The anatomy of a DQG certificate for H₂CP⁻ with C–P at 2.9 Å, (12e, 10o)

The model geometry is planar C2v, with these bond lengths in Å: C–P 1.68; each C–H 1.12. Angle: H1–C–H2 110°. From there C–P is set to 2.9 Å, the pieces moving rigidly. H is the Coulomb Hamiltonian of 12 electrons in the 10 natural orbitals of a ¹A₁ CASSCF/def2-SVP solution, with 6 inner orbitals (4 a₁, 1 b₁, 1 b₂) kept full. This finite model is defined by its integrals in double precision, and its lower bounds say nothing about the continuum.

Orbitals (C2v labels; main atomic weights):
1 (b₂): P 3p
2 (a₁): P 3s
3 (a₁): σ(C–H); H 1s 45%, C 2s 43%
4 (b₂): σ(C–H); C 2p 51%, H 1s 48%
5 (a₁): σ(C–P); C 2p 45%, P 3p 34%
6 (b₁): π(C–P); P 3p 50%, C 2p 49%
7 (b₁): π*(C–P); P 3p 50%, C 2p 50%
8 (a₁): σ*(C–P); P 3p 63%, C 2p 22%
9 (b₂): σ*(C–H); H 1s 50%, C 2p 45%
10 (a₁): σ*(C–H); H 1s 52%, C 2s 25%

The determinant Φ with occupations |2222220000⟩ lies at −379.2835 hartree. E is H's lowest singlet eigenvalue, in millihartree (mEh) from there, and −E will be called the correlation energy. Which spin and symmetry blocks of the D, Q and G conditions carry the lower bound, and which squares hold its slack?

Energy bounds are rounded outwards (lower ones down, upper ones up). The gaps and percentages that follow come from the printed numbers, except the channels' shares in Φ and Ψ, which are rounded to add up to 100%.

⟨H⟩ is linear in the one- and two-electron density matrices (the moments), so its minimum under conditions that every state obeys is a lower bound, here certified in interval arithmetic. The minimizing moments are called the optimum. With annihilators a, occupations n = a†a and their total N, ⟨B†B⟩ ≥ 0 for any linear combination B of monomials aa (D), a†a† (Q) or a†a (G). The moments are spin-invariant, and obey the sum rules ⟨X(N − 12)⟩ = ⟨XS_z⟩ = 0 for X = 1 or a†a. So the 12 electrons form 21 singlet and 45 triplet pairs, and the 8 holes 10 and 18. The singlet operators are P(p,q) = (a_p↑a_q↓ + a_q↑a_p↓)/√2, P(p,p) = a_p↑a_p↓ and C(p,q) = (a†_p↑a_q↑ + a†_p↓a_q↓)/√2, and the triplets are represented by R(p,q) = a_p↑a_q↑ and M(p,q) = a†_p↑a_q↓. Each condition thus splits into a singlet and a triplet channel, which are matrices with a row for each operator.

Full CI (3,644 ¹A₁ functions) gives a state Ψ with the leading weights |2222220000⟩ 0.570, |2222202000⟩ 0.267, |2222111100⟩ 0.064, |2222020200⟩ 0.038, |2222002200⟩ 0.028, |2211220011⟩ 0.0040 and occupations 1.998, 1.997, 1.979, 1.971, 1.791, 1.321, 0.680, 0.213, 0.026, 0.024. With such a weight, Φ may lie well above the Hartree–Fock determinant, which would make relative gaps look smaller. Another singlet lies only about 5.8 mEh higher, so an optimum may resemble a mixture of states more than Ψ. Ψ proves E ≤ −224.1 and is numerically exact, so a lower bound's gap to that is its own slack. DQG gives E ≥ −250.2 in 0.6 s, a gap of 26.1 mEh, or 12% of the correlation energy.

The multipliers found write H − L = Σ w B†B, with L the bound and w ≥ 0 in mEh, up to the sum rules and the spin average. So in Φ the squares add up to −L = 250.2 mEh. These are the largest, with the leading terms of each normalized B (all such details are uncertified).
block | terms of B that annihilate Φ | its other terms | w | ⟨B†B⟩ in Φ | product
G singlet A₁ | 0.35 C(10,10) + 0.35 C(5,8) + 0.32 C(9,9) + … | 0.34 C(3,3) − 0.31 C(1,1) + 0.29 C(4,4) − 0.26 C(2,2) − 0.25 C(7,6) + … | 1412 | 0.087 | 123
G singlet A₁ | 0.62 C(4,9) + 0.55 C(3,10) + 0.23 C(10,10) + … | 0.18 C(3,3) + 0.16 C(4,4) − 0.13 C(5,5) + 0.10 C(9,4) + 0.08 C(10,3) + … | 824 | 0.024 | 19.8
Q singlet A₁ | 0.55 P†(3,3) + 0.46 P†(5,5) + 0.34 P†(4,4) + … | 0.15 P†(8,8) + 0.14 P†(7,7) + 0.07 P†(9,9) + 0.05 P†(10,10) + … | 281 | 0.051 | 14.3
G singlet A₁ | 0.39 C(3,10) − 0.37 C(3,5) + 0.37 C(5,8) + … | 0.28 C(5,5) − 0.17 C(7,6) − 0.16 C(3,3) − 0.13 C(1,1) + 0.10 C(8,5) + … | 280 | 0.040 | 11.2
That is 67% of the sum.

In Ψ they add up to the gap, and the bound would be exact if every B annihilated Ψ. These are the largest there.
block | terms of B that annihilate Φ | its other terms | w | ⟨B†B⟩ in Ψ | product
G singlet A₁ | 0.35 C(10,10) + 0.35 C(5,8) + 0.32 C(9,9) + … | 0.34 C(3,3) − 0.31 C(1,1) + 0.29 C(4,4) − 0.26 C(2,2) − 0.25 C(7,6) + … | 1412 | 0.0024 | 3.39
G singlet B₁ | 0.53 C(3,7) − 0.49 C(3,6) − 0.38 C(7,10) + … | 0.08 C(8,6) + 0.08 C(10,6) + 0.07 C(7,3) − 0.06 C(7,5) + … | 208 | 0.0082 | 1.71
G triplet A₁ | 0.52 M(9,9) + 0.43 M(10,10) − 0.43 M(3,3) + … | −0.07 M(7,6) + … | 232 | 0.0047 | 1.09
G singlet A₁ | 0.39 C(3,10) − 0.37 C(3,5) + 0.37 C(5,8) + … | 0.28 C(5,5) − 0.17 C(7,6) − 0.16 C(3,3) − 0.13 C(1,1) + 0.10 C(8,5) + … | 280 | 0.0038 | 1.06
That is 28% of the sum.

Each channel's share of those two sums, over all its squares before rounding, and the bound without it:
channel | rows | in Φ | in Ψ | E ≥ without it | factor on the gap
D singlet | 55 | 4% | 6% | −253.7 | ×1.13
D triplet | 45 | < 1% | 3% | −250.5 | ×1.01
Q singlet | 55 | 21% | 20% | −299.0 | ×2.87
Q triplet | 45 | < 1% | 3% | −250.8 | ×1.02
G singlet | 100 | 68% | 49% | −1288 | ×40.8
G triplet | 100 | 7% | 19% | −259.5 | ×1.36

Without the G singlet, the optimum violates G, for example on orbitals 5 [σ(C–P)], 6 [π(C–P)], 7 [π*(C–P)] and 8 [σ*(C–P)]. Take B₁ = a†₇↑a₆↑, B₂ = a†₇↓a₆↓ and B₃ = a†₅↑a₈↑.
rounded mean of | Ψ | optimum
B₁†B₁ = n₆↑(1−n₇↑) = n₆↑ − n₆↑n₇↑ | 0.638 | 0.295
B₂†B₂ = n₆↓(1−n₇↓) = n₆↓ − n₆↓n₇↓ | 0.638 | 0.295
B₃†B₃ = (1−n₅↑)n₈↑ = n₈↑ − n₅↑n₈↑ | 0.083 | 0.242
B₁†B₂ = a†₆↑a₇↑a†₇↓a₆↓ = −a†₆↑a†₇↓a₇↑a₆↓ | −0.008 | −0.096
B₁†B₃ = a†₆↑a₇↑a†₅↑a₈↑ = −a†₅↑a†₆↑a₈↑a₇↑ | −0.033 | 0.240
B₂†B₃ = a†₆↓a₇↓a†₅↑a₈↑ = −a†₅↑a†₆↓a₈↑a₇↓ | 0.100 | 0.285
For B = B₁ + B₂ − B₃, the last column gives ⟨B†B⟩ = 0.295 + 0.295 + 0.242 − 2×0.096 − 2×0.240 − 2×0.285 = −0.410, against 1.209 in Ψ.

Without the Q singlet, the optimum violates Q, for example on orbital 1 [P 3p]. For B = a†₁↑a†₁↓, B†B = (1−n₁↑)(1−n₁↓) = 1 − n₁↑ − n₁↓ + n₁↑n₁↓ has the mean 0.001 in Ψ, but −0.041 in that optimum.

Without the G triplet, the optimum violates G, for example on orbitals 7 [π*(C–P)] and 8 [σ*(C–P)]. Take B₁ = a†₇↑a₇↓ and B₂ = a†₈↑a₈↓.
rounded mean of | Ψ | optimum
B₁†B₁ = (1−n₇↑)n₇↓ = n₇↓ − n₇↑n₇↓ | 0.036 | 0.026
B₂†B₂ = (1−n₈↑)n₈↓ = n₈↓ − n₈↑n₈↓ | 0.036 | 0.011
B₁†B₂ = a†₇↓a₇↑a†₈↑a₈↓ = a†₇↓a†₈↑a₈↓a₇↑ | −0.030 | −0.033
In the last column the cross term's size exceeds the Cauchy–Schwarz limit √(0.026×0.011) = 0.017. For B = B₁ + B₂, ⟨B†B⟩ = 0.026 + 0.011 − 2×0.033 = −0.029, against 0.012 in Ψ.

Without the D singlet, the optimum violates D, for example on orbitals 5 [σ(C–P)], 8 [σ*(C–P)] and 9 [σ*(C–H)]. Take B₁ = a₅↓a₅↑, B₂ = a₈↓a₈↑ and B₃ = a₉↓a₉↑.
rounded mean of | Ψ | optimum
B₁†B₁ = n₅↑n₅↓ | 0.860 | 0.881
B₂†B₂ = n₈↑n₈↓ | 0.071 | 0.079
B₃†B₃ = n₉↑n₉↓ | 0.006 | 0.009
B₁†B₂ = a†₅↑a†₅↓a₈↓a₈↑ | −0.239 | −0.261
B₁†B₃ = a†₅↑a†₅↓a₉↓a₉↑ | −0.012 | −0.067
B₂†B₃ = a†₈↑a†₈↓a₉↓a₉↑ | 0.004 | 0.001
For B = B₁ + 3B₂ + 3B₃, the last column gives ⟨B†B⟩ = 0.881 + 9×0.079 + 9×0.009 − 6×0.261 − 6×0.067 + 18×0.001 = −0.277, against 0.119 in Ψ.

Dropping a single symmetry block of G gives these lower bounds, and factors on the gap.
symmetry | rows | singlet | triplet
A₁ | 38 | −1265 (×39.9) | −259.3 (×1.35)
A₂ | 12 | −250.7 (×1.02) | −250.3 (×1.00)
B₁ | 20 | −255.3 (×1.20) | −250.2 (×1.00)
B₂ | 30 | −260.6 (×1.40) | −251.8 (×1.06)